Weighted clusters for the mixed-field Ising antiferromagnet on the trellis lattice, J = (0.5, 1, 1), g = 1, h = 1

Spins 1/2 with Pauli matrices X, Y, Z sit on the infinite trellis lattice (3³.4²). Its 2D cell has two sites (A1, A2), and A1(1,0) is A1 shifted by (1,0) cells. Each cell's five bonds form three symmetry classes:
class 1, J₁ = 0.5: A1–A1(1,0), A2–A2(1,0) (making chains)
class 2, J₂ = 1: A1–A2, A1–A2(1,0) (making chains)
class 3, J₃ = 1: A1–A2(0,1) (making dimers)
H = Σ J ZᵢZⱼ − h Σ Xᵢ − g Σ Zᵢ counts each bond once, with g = 1 and h = 1. Bound the ground-state energy per site, e.

Bounds are rounded outwards (lower ones down, upper ones up). Unless stated otherwise, gaps and percentages come from the printed numbers.

Let z₁, z₂, z₃ be the means of ⟨ZZ⟩ over each class, x that of ⟨X⟩ over the sites and m that of ⟨Z⟩ over the sites. Then e = 0.5 z₁ + z₂ + 0.5 z₃ − x − m. A site's X term anticommutes with its half of its bonds plus its Z term, of norm 3. Their squares add, so e ≥ −√(1² + 3²) ≥ −3.1623.

Any state bounds e from above. These repeat a unit along the given cell vectors, perhaps with commuting or disjoint gates on top, so that interval arithmetic can evaluate them on the infinite lattice.
optimized unit | repeated by | e ≤
twelve unentangled spins | (3,0) (1,−2) | −1.3825
twelve spins with 30 commuting gates exp(−iθSᶻSᶻ), one a bond, in local axes | (3,0) (1,−2) | −1.4297
one 12-site cluster | (3,0) (1,−2) | −1.4212
one 14-site and one 10-site cluster joined by six 4-site gates | (4,−2) (2,2) | −1.4390

For Anderson's cluster bound, spread one cell's total couplings, 1 for z₁, 2 for z₂, 1 for z₃, −2 for x and −2 for m, over the matching terms in a cluster, to make an operator W. Averaged over its symmetry copies, ⟨W⟩ = 2e in the ground state, so e ≥ λ/2 for its lowest eigenvalue λ. The weights can be tuned, and other terms added with weights that cancel over equivalent places, since neither changes that average. These are four of 34 clusters tried with tuned weights, each the best trade-off of bound and simplicity in its size range, except III, picked as a weaker contrast:
I, a class-2 bond with four of its six neighbours: A1, A2, A1(−1,0), A2(1,0), A1(0,−1), A2(0,1)
II, A1 with its five neighbours and two further sites: A1, A2(0,1), A2, A2(1,0), A1(1,0), A1(−1,0), A1(0,−1), A1(1,−1)
III, a square with two of its ten neighbours and two further sites: A1, A1(1,0), A2(1,1), A2(0,1), A1(0,1), A2(1,0), A1(1,−1), A2(0,2)
IV, A1 with its five neighbours and five further sites: A1, A2(0,1), A2, A2(1,0), A1(0,−1), A1(1,−1), A2(1,−1), A1(1,0), A1(−1,0), A2(−1,0), A2(2,0)

The table has certified lower bounds on e, with the number of free weights in brackets. The gap is from a row's best bound to the best trial state's energy, relative to that energy's magnitude, 1.4390.
cluster | sites | bonds by class | equal weights | tuned weights | added pair terms | added three-site terms | gap | seconds
I | 6 | 2+3+2 | −1.8642 | −1.5213 (5) | −1.5103 (17) | −1.5045 (39) | 4.6% | 0.4
II | 8 | 4+4+3 | −1.6410 | −1.4970 (12) | −1.4844 (47) | not run | 3.2% | 1
III | 8 | 2+4+4 | −1.5869 | −1.5235 (5) | −1.5185 (16) | −1.5166 (44) | 5.4% | 0.4
IV | 11 | 6+8+3 | −1.5961 | −1.4834 (19) | −1.4716 (100) | not run | 2.3% | 25
On IV, tuned weights close 72% of the gap from −1.5961 and added pair terms 7.5%. The 6 sites of I beat the 8 of III by 0.0121.

Number the sites of II from 1 to 8. Each row's terms share its weight evenly.
for | terms | equal weight | mean in a ground state of that W | tuned weight
z₁ | 1–5, 1–6 | 0.5 | −0.128 | 0.58
z₁ | 3–4 | 0.25 | −0.499 | 0.42
z₁ | 7–8 | 0.25 | −0.490 | 0
z₂ | 1–3, 1–4 | 1 | −0.197 | 1.46
z₂ | 3–6, 4–5 | 1 | −0.536 | 0.54
z₃ | 1–2 | 1/3 | −0.471 | 0.43
z₃ | 3–7, 4–8 | 2/3 | −0.675 | 0.57
x | 1 | −0.25 | 0.754 | −0.76
x | 2 | −0.25 | 0.701 | −0.06
x | 3, 4 | −0.5 | 0.530 | −0.96
x | 5, 6 | −0.5 | 0.659 | −0.12
x | 7, 8 | −0.5 | 0.619 | −0.1
m | 1 | −0.25 | −0.176 | −0.59
m | 2 | −0.25 | 0.548 | −0.2
m | 3, 4 | −0.5 | −0.032 | −0.78
m | 5, 6 | −0.5 | 0.382 | −0.17
m | 7, 8 | −0.5 | 0.191 | −0.26
Equal weights let m be −0.176 on site 1 but 0.548 on the equivalent site 2. Tuning gives these two terms the weights −0.59 and −0.20, and both means become 0.144 in a mixture of the tuned W's lowest states. With these rounded weights, interval Cholesky factorization proves W ≥ −2.9948, so e ≥ −1.4974. The table's −1.4970 comes from a separate certificate, with the weights tuned to seven decimals.

That optimum still tells apart operators that the lattice makes equivalent. Added terms equalize the sets (a), (b) and (c) in turn, each the best of up to four tried, using five of the 35 further free weights.
set | added terms | mean just before its turn | weight
(a) | Y₂Y₅, Y₂Y₆ | −0.189 | −0.06
(a) | Y₄Y₇, Y₃Y₈ | −0.023 | 0.06
(b) | X₁Z₂ | 0.197 | −0.119
(b) | Z₁X₂ | 0.284 | 0.029
(b) | X₃Z₇, X₄Z₈ | 0.198 | −0.056
(b) | Z₃X₇, Z₄X₈ | 0.284 | 0.146
(c) | Y₁Y₃, Y₁Y₄ | 0.197 | 0.148
(c) | Y₄Y₅, Y₃Y₆ | 0.140 | −0.148
The 17 earlier weights are now 0.442, 0.547, 0.011, 1.603, 0.397, 0.282, 0.718, −0.639, −0.068, −1.044, −0.036, −0.213, −0.48, −0.025, −1.007, −0.136, −0.352. With this rounding, W ≥ −2.9748, so e ≥ −1.4874, a gain of 0.01. With unrounded weights, the three steps bring 36%, 41% and 23% of the gain. The table's −1.4844 comes from a separate certificate, with all 47 free weights tuned to seven decimals.

The best lower bound is the table's entry for IV with added pair terms, whose certificate isn't printed. So −1.4716 ≤ e ≤ −1.4390, which is 0.0565 to 0.0891 below the unentangled state's −1.3825. Diagonalizing 16 sites with periods (4,0) (1,−2) gives an uncertified −1.4512.
uncertified mean | optimum of cluster IV | best trial state | difference × coefficient in e
z₁ | −0.2265 | −0.2310 | −0.0023
z₂ | −0.2834 | −0.2782 | 0.0052
z₃ | −0.5460 | −0.5489 | −0.0015
x | 0.6637 | 0.6316 | 0.0321
m | 0.1381 | 0.1393 | −0.0012
The last column adds up to 0.0323, which differs from cluster IV's gap of 0.0326 owing to rounding.

Retuning cluster IV, without added terms, at other values of h gives these bounds, beside some of its uncertified means:
h | e ≥ | x
0.25 | −1.0840 | 0.39
0.5 | −1.1939 | 0.49
0.75 | −1.3273 | 0.58
1.25 | −1.6609 | 0.75
1.5 | −1.8564 | 0.81
2 | −2.2840 | 0.89
Used as a trial state at another h, the original ground state has energy e + (−x)(h − 1), which can't be below that row's bound. Since e ≤ −1.4390, h = 1.5 gives x ≤ (−1.8564 + 1.4390)/(−0.5) ≤ 0.835 and h = 0.5 gives x ≥ (−1.1939 + 1.4390)/0.5 ≥ 0.490.